Casimir inequalities for a spin-½ Heisenberg strip with four sites and one heptagon per cell

Each cell n ∈ ℤ has spins aₙ, bₙ, cₙ and dₙ of length ½ (ħ = 1), and

H = Σₙ [aₙ·dₙ + bₙ·aₙ₊₁ + aₙ·aₙ₊₁ + cₙ·bₙ₊₁ + dₙ·cₙ₊₁].

Bound the ground-state energy per cell, e, in exact rationals by adding angular momenta.

Bounds and percentage ranges are rounded outwards (lower ends down, upper ends up). The gap and percentages come from the printed bounds.

Averaged over n, let x = ⟨aₙ·dₙ + bₙ·aₙ₊₁⟩/2, y = ⟨aₙ·aₙ₊₁⟩ and z = ⟨cₙ·bₙ₊₁ + dₙ·cₙ₊₁⟩/2, so that e = 2x + y + 2z. A block here is two groups of spins, with one coupling inside each and one between them. The pairs in a group of total length A add up to [A(A + 1) − Σs(s + 1)]/2, and groups of lengths A ≥ B have a scalar product in [−B(A + 1), AB]. A block's lowest level, averaged over its images under the lattice's symmetries, is a linear inequality on the means, and a linear program combines these.

Single bonds give x ≥ −3/4, y ≥ −3/4 and z ≥ −3/4, so e ≥ −3/2 − 3/4 − 3/2 = −15/4 = −3.75.

Blocks of three spins:
- a₂·(b₁ + d₂) ≥ −½×(1 + 1), so x ≥ −1/2 (the last optimum had −3/4).
- a₂·(a₁ + a₃) ≥ −½×(1 + 1), so y ≥ −1/2 (was −3/4).
- c₂·(d₁ + b₃) ≥ −½×(1 + 1), so z ≥ −1/2 (was −3/4).
Then e = 2x + y + 2z ≥ −1 − 1/2 − 1 = −5/2 = −2.5. An optimal point is x = −1/2, y = −1/2, z = −1/2.

Blocks of four spins:
- a₂·(a₁ + b₁ + d₂) ≥ −½×(3/2 + 1), so 2x + y ≥ −5/4 (was −3/2).
Then e = (2x + y) + 2z ≥ −5/4 − 1 = −9/4 = −2.25. An optimal point is x = −5/12, y = −5/12, z = −1/2. Such blocks of five or six gain nothing in x, y and z alone.

All two-group blocks of up to six among nine consecutive spins (ordered a₁, b₁, c₁, d₁, a₂, …), with 20 unknowns, give e ≥ −2.1887 from 20 inequalities, a separate certificate that is not printed.

From above, take products of blocks in which two groups at full length are coupled to their least total spin. The projection theorem gives the moments, and a bond between blocks has their product. Periods of 1 and 2 cells were searched.
- Single spins, repeated every cell: point a₁, c₁ up and b₁, d₁ down. Then x = −1/4, y = 1/4 and z = −1/4, so e ≤ −3/4 = −0.75.
- Pairs, repeated every cell: couple b₁ with a₂ to a singlet, so that ⟨b₁·a₂⟩ = −3/4; likewise d₁ with c₂. Then x = (0 − 3/4)/2 = −3/8, y = 0 and z = (0 − 3/4)/2 = −3/8, so e ≤ −3/2 = −1.5.
- Up to five spins: nothing lower was found.

Numerically, locally translation-invariant density matrices on 11 spins certify e ≥ −2.069 (0.8 s for the best cluster tried), and a matrix-product state of bond dimension 32 certifies e ≤ −1.870 (2 s). The gap between the rational bounds −2.1887 (from all two-group blocks) and −3/2 is 0.689, about 37% of |e| ≈ 1.870. By the numerical bounds, the rational lower bound's own error is 17 to 47% of that gap.

The matrix-product state has x = −0.388, y = −0.190 and z = −0.452 (uncertified). Its excess over −9/4, which includes its own error, is the sum of each inequality's slack times its multiplier:

inequality | slack | multiplier | product
2x + y ≥ −5/4 | 0.284 | 1 | 0.284
z ≥ −1/2 | 0.048 | 2 | 0.096

These products, from the rounded means, add up to 0.380.